Is there a gap in a chain of 4 species with biased exchange?

Each site of an infinite chain has the states |0⟩, |1⟩, |2⟩, |3⟩, and H = Σhᵢ, where hᵢ acts on 2 consecutive sites as P₁ + P₂ + P₃ + P₄ + P₅, with orthogonal projectors on
P₁: |02⟩ − 2|20⟩
P₂: |03⟩ − 3|30⟩
P₃: |12⟩ − 2|21⟩
P₄: 2|13⟩ − 3|31⟩
P₅: 2|23⟩ − 3|32⟩
Bound Δ, the infimum of the positive spectrum over all finite defects and domain walls between zero-energy states.

All bounds are rounded outwards (lower ones down, upper ones up). The factor after “at least” comes from the printed bounds, and is rounded down.

The moves conserve the counts N(1), N(2) and N(3). Up to period 3, the repeating patterns on which no term acts are 0, 1, 2, 3, 01, 001 and 011.

Upper bounds. H maps a finite defect in such patterns only to other shapes and positions of it, and any positive level among these is at least Δ (z is the Bloch phase per step, tried at ±1). A search of hundreds of defects for low levels gave these examples:
- …000 3 000… only hops, in steps of 1. On it 10H = 10 − 3z − 3z⁻¹. At z = 1 this is 2/5.
- …000 2 000… only hops, in steps of 1. On it 5H = 5 − 2z − 2z⁻¹. At z = 1 this is 1/5.
- …111 3 111… only hops, in steps of 1. On it 13H = 13 − 6z − 6z⁻¹. At z = 1 this is 1/13.

On 3 sites, h₁+h₂ splits the strings on which it acts into connected classes:
002 020 200 (and 5 more with this spectrum): [[1,−2,0], [−2,5,−2], [0,−2,4]]/5, eigenvalues 0, 3/5, 7/5
003 030 300 (and 1 more with this spectrum): [[1,−3,0], [−3,10,−3], [0,−3,9]]/10, eigenvalues 0, 7/10, 13/10
013 031 301: [[40,−60,0], [−60,103,−39], [0,−39,117]]/130, characteristic polynomial x(130x² − 260x + 121), eigenvalues 0, 0.737, 1.26
023 032 203 230 302 320: [[66,−60,−52,0,0,0], [−60,103,0,0,−39,0], [−52,0,117,−39,0,0], [0,0,−39,157,0,−60], [0,−39,0,0,143,−52], [0,0,0,−60,−52,194]]/130, characteristic polynomial x(x − 2)(325x² − 650x + 289)², eigenvalues 0, (65 − 6√13)/65 (×2), (65 + 6√13)/65 (×2), 2
103 130 310: [[13,−39,0], [−39,157,−60], [0,−60,90]]/130, characteristic polynomial x(65x² − 130x + 47), eigenvalues 0, (65 − 3√130)/65, (65 + 3√130)/65
113 131 311 (and 3 more with this spectrum): [[4,−6,0], [−6,13,−6], [0,−6,9]]/13, eigenvalues 0, 7/13, 19/13
123 132 213 231 312 321: [[33,−30,−26,0,0,0], [−30,65,0,0,−30,0], [−26,0,72,−30,0,0], [0,0,−30,65,0,−30], [0,−30,0,0,58,−26], [0,0,0,−30,−26,97]]/65, eigenvalues 0, 7/13 (×2), 19/13 (×2), 2

Lower bounds. Let εₘ be the least nonzero level of m consecutive terms with open ends. Terms more than 1 apart commute, so their products are ≥ 0, and ‖h‖ ≤ 1. Squaring the block and adding its translates, as Knabe did, then gives Δ ≥ (mεₘ − 1)/(m − 1), which no length below makes positive. Gosset and Mozgunov's weights j(m + 1 − j) on the terms give (35/32)(ε₅ − 1/7) at m = 5. A semidefinite program also finds a γ for which H² − γH splits into positive m-term pieces and positive distant products, so Δ ≥ γ.
m | largest matrix | εₘ ≥ | in the class of | Gosset–Mozgunov | unknowns in the program | γ | seconds
2 | 6 | 0.4737 | 103 | none | 5 | 0.0769230 | 0.04
3 | 12 | 0.3000 | 1103 | none | – | not run | 0.02
4 | 30 | 0.2218 | 11103 | 0.0259 | – | not run | 0.05
5 | 90 | 0.1793 | 111103 | 0.0398 | – | not run | 0.2

A short certificate, checked exactly, is M = {h₁,h₂} + ΣᵢΣ_P aᵢ(P) Pᵢ ≥ 0, where h = ΣP:
projector | a₁, a₂ | 1 − Σa
P₁, P₃ | 1/2, 11/26 | 1/13
P₂ | 1/4, 35/52 | 1/13
P₄, P₅ | 6/13, 6/13 | 1/13
The anticommutators have total weight 1 at distance 1, as in H², and farther terms commute and have products ≥ 0. So the translates of M add up to at most H² − (1/13)H, and Δ ≥ 1/13. On each class of connected states on which a term acts, M is
002 020 200 (and 5 more with this spectrum): [[55,−162,104], [−162,493,−338], [104,−338,260]]/650, characteristic polynomial x(32500x² − 40400x + 1407), eigenvalues 0, 0.0359, 1.21
003 030 300 (and 1 more with this spectrum): [[175,−603,234], [−603,2108,−897], [234,−897,585]]/2600, eigenvalues 0, 0.0689, 1.03
013 031 301: [[960,−1752,936], [−1752,3265,−1911], [936,−1911,1521]]/6760, characteristic polynomial x(16900x² − 14365x + 726), eigenvalues 0, 0.0540, 0.796
023 032 203 230 302 320: eigenvalues 0, 0.0350, 0.117, 0.993, 1.13, …
103 130 310: [[455,−1989,936], [−1989,8799,−4248], [936,−4248,2160]]/6760, eigenvalues 0, 0.0146, 1.67
113 131 311 (and 3 more with this spectrum): [[24,−60,36], [−60,150,−90], [36,−90,54]]/169, eigenvalues 0 (×2), 228/169
123 132 213 231 312 321: [[617,−756,−754,312,360,0], [−756,1500,312,0,−1056,312], [−754,312,1748,−1224,0,360], [312,0,−1224,1500,312,−1524], [360,−1056,0,312,1151,−1222], [0,312,360,−1524,−1222,2984]]/1690, eigenvalues 0 (×2), 0.00471, 228/169, 1.36, 2.90

The certificate meets the last defect's level, so Δ = 1/13 exactly. The level ε₅ exceeds Δ by a factor of at least 2.3.